Confining the equilibrium size of ¹A₁ in two electrons on four charges 3/4 (pair of crossed bonds R apart)

Two electrons move in the continuum around fixed point charges: the bonds X(1)–X(2) and X(3)–X(4) have length R and are perpendicular to each other and to the line between their midpoints, which are R apart. In atomic units Ĥ = h₁ + h₂ + 1/r₁₂ + C/R, with h = −∇²/2 − (3/4)/r_X(1) − (3/4)/r_X(2) − (3/4)/r_X(3) − (3/4)/r_X(4). Here C/R is the centres' exact repulsion, so C is 2·(9/16)/1 + 4·(9/16)/1.225 ≈ 2.962. The point group is D2d, with X(1) at (0.35, −0.35, −0.50)R, X(2) at (−0.35, 0.35, −0.50)R, X(3) at (0.35, 0.35, 0.50)R and X(4) at (−0.35, −0.35, 0.50)R. E(R) is the lowest level in ¹A₁ (totally symmetric). Where is its minimum, with the shape held fixed?

Bounds are rounded outwards (lower ones down, upper ones up), C is rounded down in the bound for small R, and each chord's constant term comes from its rounded slope. Gaps and percentages come from the printed numbers, and the gaps are rounded up.

At each size, h is replaced by certified lower bounds on its levels, and 1/r₁₂ by the smaller (Q r₁₂ Q)⁻¹ on a set Q of orbital pairs. That is Bazley's lower bound on E, and it also gives a ρ below the next level. A normalized ψ of K correlated Gaussians gives the upper bound λ, with residual r = (Ĥ − λ)ψ. For a shift c that makes Ĥ + c positive, (Ĥ − E)(Ĥ − ρ)/(Ĥ + c) ≥ 0. This weighted form of Temple's inequality puts E within the gap μ(ρ + c)/(ρ − λ) of λ, for a certified μ ≥ ⟨r|(Ĥ + c)⁻¹|r⟩, rounded up far enough to cover the rounding of λ. An uncertified scan with a small basis locates the well and guides the choice of sizes. At R = 1.74, where ρ = −0.303 and c = 2.778:

K | λ | weighted gap
8 | −0.9246 | 0.00273·2.475/0.6216 ≤ 0.0109
16 | −0.92564 | 0.000362·2.475/0.62264 ≤ 0.00144
32 | −0.925769 | 4.55×10⁻⁵·2.475/0.622769 ≤ 0.000181
64 | −0.9257848 | 4.52×10⁻⁶·2.475/0.6227848 ≤ 0.0000180
128 | −0.92578633 | 5.69×10⁻⁷·2.475/0.62278633 ≤ 0.00000227

The well's lowest upper bound is U = −0.92578633, at R = 1.74. Other sizes, each with its own c, can do with fewer Gaussians where they lie well above that:

R | Bazley | ρ | K | λ | weighted gap | best lower bound L | seconds
0.6 | 0.1904 | 1.593 | 8 | 0.2406 | 0.00275·5.857/1.3524 ≤ 0.0120 | 0.2286 | 6.2
1.25 | −0.8844 | 0.018 | 16 | −0.85745 | 0.000366·3.349/0.87545 ≤ 0.00141 | −0.85886 | 7.3
1.63 | −0.9422 | −0.268 | 32 | −0.923632 | 5.11×10⁻⁵·2.615/0.655632 ≤ 0.000204 | −0.923836 | 11
1.715 | −0.9429 | −0.293 | 128 | −0.92569880 | 9.07×10⁻⁷·2.68/0.63269880 ≤ 0.00000385 | −0.92570265 | 76
1.732 | −0.9427 | −0.300 | 128 | −0.92578125 | 7.56×10⁻⁷·2.47/0.62578125 ≤ 0.00000299 | −0.92578424 | 71
1.74 | −0.9426 | −0.303 | 128 | −0.92578633 | 5.69×10⁻⁷·2.475/0.62278633 ≤ 0.00000227 | −0.92578860 | 81
1.7435 | −0.9426 | −0.305 | 128 | −0.92578192 | 6.26×10⁻⁷·2.457/0.62078192 ≤ 0.00000248 | −0.92578440 | 71
1.759 | −0.9422 | −0.310 | 128 | −0.92571535 | 6.85×10⁻⁷·2.447/0.61571535 ≤ 0.00000273 | −0.92571808 | 72
1.84 | −0.9390 | −0.327 | 64 | −0.9242336 | 4.67×10⁻⁶·2.384/0.5972336 ≤ 0.0000187 | −0.9242523 | 25
2.3 | −0.9039 | −0.410 | 16 | −0.89389 | 0.000467·1.793/0.48389 ≤ 0.00174 | −0.89563 | 6.4
5 | −0.6848 | −0.556 | 8 | −0.6810 | 0.00329·1.462/0.1250 ≤ 0.0385 | −0.6848 | 5.1
11 | −0.5820 | −0.564 | 8 | −0.5806 | 0.000509·1.737/0.0166 ≤ 0.0533 | −0.5820 | 4.1
23 | −0.5702 | −0.564 | 8 | −0.56982 | 0.000373·1.878/0.00582 ≤ 0.12036 | −0.5702 | 11

Scaling lengths by R turns R²Ĥ into a kinetic energy plus R times a fixed potential, so R²E is concave and lies above its chords. Between sizes a and b, R²(E − U) is therefore at least its own chord less |U|(R − a)(b − R). Give each size with L > U the reach w = R√((L − U)/|U|), rounded down. By Cauchy–Schwarz, E stays above U between two sizes whose reaches add up to more than the step between them:

R | L − U | w | w + next w, against the step
0.6 | 1.15438633 | 0.669 | 1.005 > 0.65
1.25 | 0.06692633 | 0.336 | 0.4108 > 0.38
1.63 | 0.00195033 | 0.0748 | 0.0911 > 0.085
1.715 | 0.00008368 | 0.0163 | 0.0189 > 0.017
1.732 | 0.00000209 | 0.0026 | —
1.74 | −0.00000227 | no reach | —
1.7435 | 0.00000193 | 0.00251 | 0.01761 > 0.0155
1.759 | 0.00006825 | 0.0151 | 0.0899 > 0.081
1.84 | 0.00153403 | 0.0748 | 0.4898 > 0.46
2.3 | 0.03015633 | 0.415 | 2.965 > 2.7
5 | 0.24098633 | 2.55 | 9.25 > 6
11 | 0.34378633 | 6.7 | 20.9 > 12
23 | 0.35558633 | 14.2 | —

For small R, uniting the centres and dropping the electrons' repulsion (1s², charge 3) gives E ≥ −9 + 2.9621/R, which is at least 0.87 up to R = 0.3. Its reach there is 0.417, and 1.086 > 0.3 joins it to R = 0.6. For large R, the lowest level of h is above −0.3672 at R = 23 and never falls on stretching (Lieb and Simon), so from there on E ≥ −0.7344 > U. Over all R, then, E is lowest between R = 1.732 and 1.7435 (±0.33%). The chords there, rounded down to R²E ≥ 2.79287533 − 3.21597293R and 2.80220853 − 3.22133684R, keep E above −0.9257916 and −0.9257887, so that minimum is in [−0.9257916, −0.92578633]. The minimum is between 0.36328633 and 0.3632916 below separated centres with one 1s electron on a charge 3/4 and one 1s electron on another charge 3/4 (−9/32 − 9/32 = −0.5625), a depth known to ±0.00073%. Other ways of breaking up, or of changing shape, may lie lower. Bazley's bounds alone first exceed U at R = 1.25 and 2.3, going outwards.